Frustrated O(3) quantum rotors on the triangular lattice

Each site of the infinite triangular lattice has a unit vector n with 3 components, whose squared angular momentum L² has levels l(l + 1). A site has 6 neighbours.
H = ½ Σ L_i² + 3 Σ_⟨ij⟩ n_i·n_j.
Bound the ground-state energy per site, e.

Bounds are rounded outwards (lower ones down, upper ones up). Gaps come from the printed bounds.

Write the coupling as −9n·γn, where the matrix γ has −1/6 on bonds. Since (Σ n)² ≥ 0 on each triangle, −1 ≤ γ ≤ 1/2, and dropping L² gives e ≥ −9/2. Next give each bond the share |γ_ij| of its ends' kinetic energy. Its ground state is rotation invariant, and there it is |γ_ij| times the pendulum L² − 18 cos θ, with cos θ = −n_i·n_j, which is tridiagonal on the zonal harmonics C_l, since cos θ C_l = ((l + 1)C_(l+1) + l C_(l−1))/(2l + 1). Its off-diagonal entries are negative, so putting any positive numbers in place of the C_l bounds it by the least ratio of a row's value to its C_l. Successive ratios C_l/C_(l−1) = 0.695, 0.49, 0.354, 0.263, 0.202, 0.186, 1, 1, … give at least −12.53. The shares add up to ½ per site, so e ≥ −6.265.

Completing a square gives L_i² ≥ div F_i − F_i² for any tangent field F_i. For a matrix B = b(γ), let F_i be the part of (Bn)_i tangent to the sphere, and s = n_i·(Bn)_i. Then L_i² ≥ 2(B_ii − s) + s² − (Bn)_i², and s² − 2s ≥ −1. What is left of H is a quadratic form in unit vectors, which its extreme eigenvalue bounds, so
e ≥ tr b − 1/2 − ½ max(b² + 18γ),
with the trace taken per site and the maximum over −1 ≤ γ ≤ 1/2. Closed walks give tr γ² = 6/6² = 1/6, tr γ³ = −12/6³ = −1/18, tr γ⁴ = 90/6⁴, tr γ⁵ = −360/6⁵ and tr γ⁶ = 2040/6⁶, while tr γ = 0.
b = 2.21 − 3.03γ has tr b = 2.21 and b² + 18γ = 4.8841 + 4.6074γ + 9.1809γ² ≤ 9.484, so e ≥ −3.032.
b = 2.89 − 3.76γ − 2.18γ² has tr b ≈ 2.52667 and b² + 18γ = 8.3521 − 3.7328γ + 1.5372γ² + 16.3936γ³ + 4.7524γ⁴ ≤ 9.219, so e ≥ −2.583.
b = 3.01 − 3.24γ − 3.11γ² − 2.06γ³ has tr b ≈ 2.60611 and b² + 18γ = 9.0601 − 1.5048γ − 8.2246γ² + 7.7516γ³ + 23.0209γ⁴ + 12.8132γ⁵ + 4.2436γ⁶ ≤ 9.127, so e ≥ −2.458.
The spherical model's b = √(9 − 18γ) has tr b ≥ 2.7265 by Gauss quadrature, so e ≥ −2.274.

From above, independent rotors with |ψ|² = exp(κ cos θ), about axes that sum to zero on each triangle, have ⟨cos θ⟩ = m(κ) = coth κ − 1/κ and energy ¼κm − (9/2)m². At κ = 5.4, m = 0.81486 and e ≤ −1.887. If |ψ|² is the distribution of the directions of correlated Gaussian vectors, the bound is only −1.175.

The table collects the lower bounds, by the degree of b. Gaps to −1.887 are relative to the best trial state's |e|, 1.887.
method | e ≥ | gap | seconds
single bonds | −6.265 | 232% | –
degree 1 | −3.032 | 61% | 0.002
degree 2 | −2.583 | 37% | 0.003
degree 3 | −2.458 | 30% | 0.005
degree 5 | −2.342 | 24% | 0.01
degree 8 | −2.296 | 22% | 0.05
square root | −2.274 | 21% | 0.04
So −2.274 ≤ e ≤ −1.887. Second-order perturbation theory gives −(3 × 9)/6 ≈ −4.500, below the proved floor.

With the coupling scaled, and the better lower bound's gap relative to the size of the upper bound:
factor | e ≥ (bonds) | e ≥ (square root) | e ≤ | state | gap
1/8 | −0.342 | −0.079 | −0.042 | Gaussian | 88%
1/4 | −1.018 | −0.262 | −0.147 | Gaussian | 78%
1/2 | −2.641 | −0.823 | −0.527 | product | 56%
2 | −14.03 | −5.65 | −5.14 | product | 9.9%
4 | −30.30 | −13.05 | −12.37 | product | 5.5%
16 | −132.33 | −61.60 | −60.37 | product | 2.0%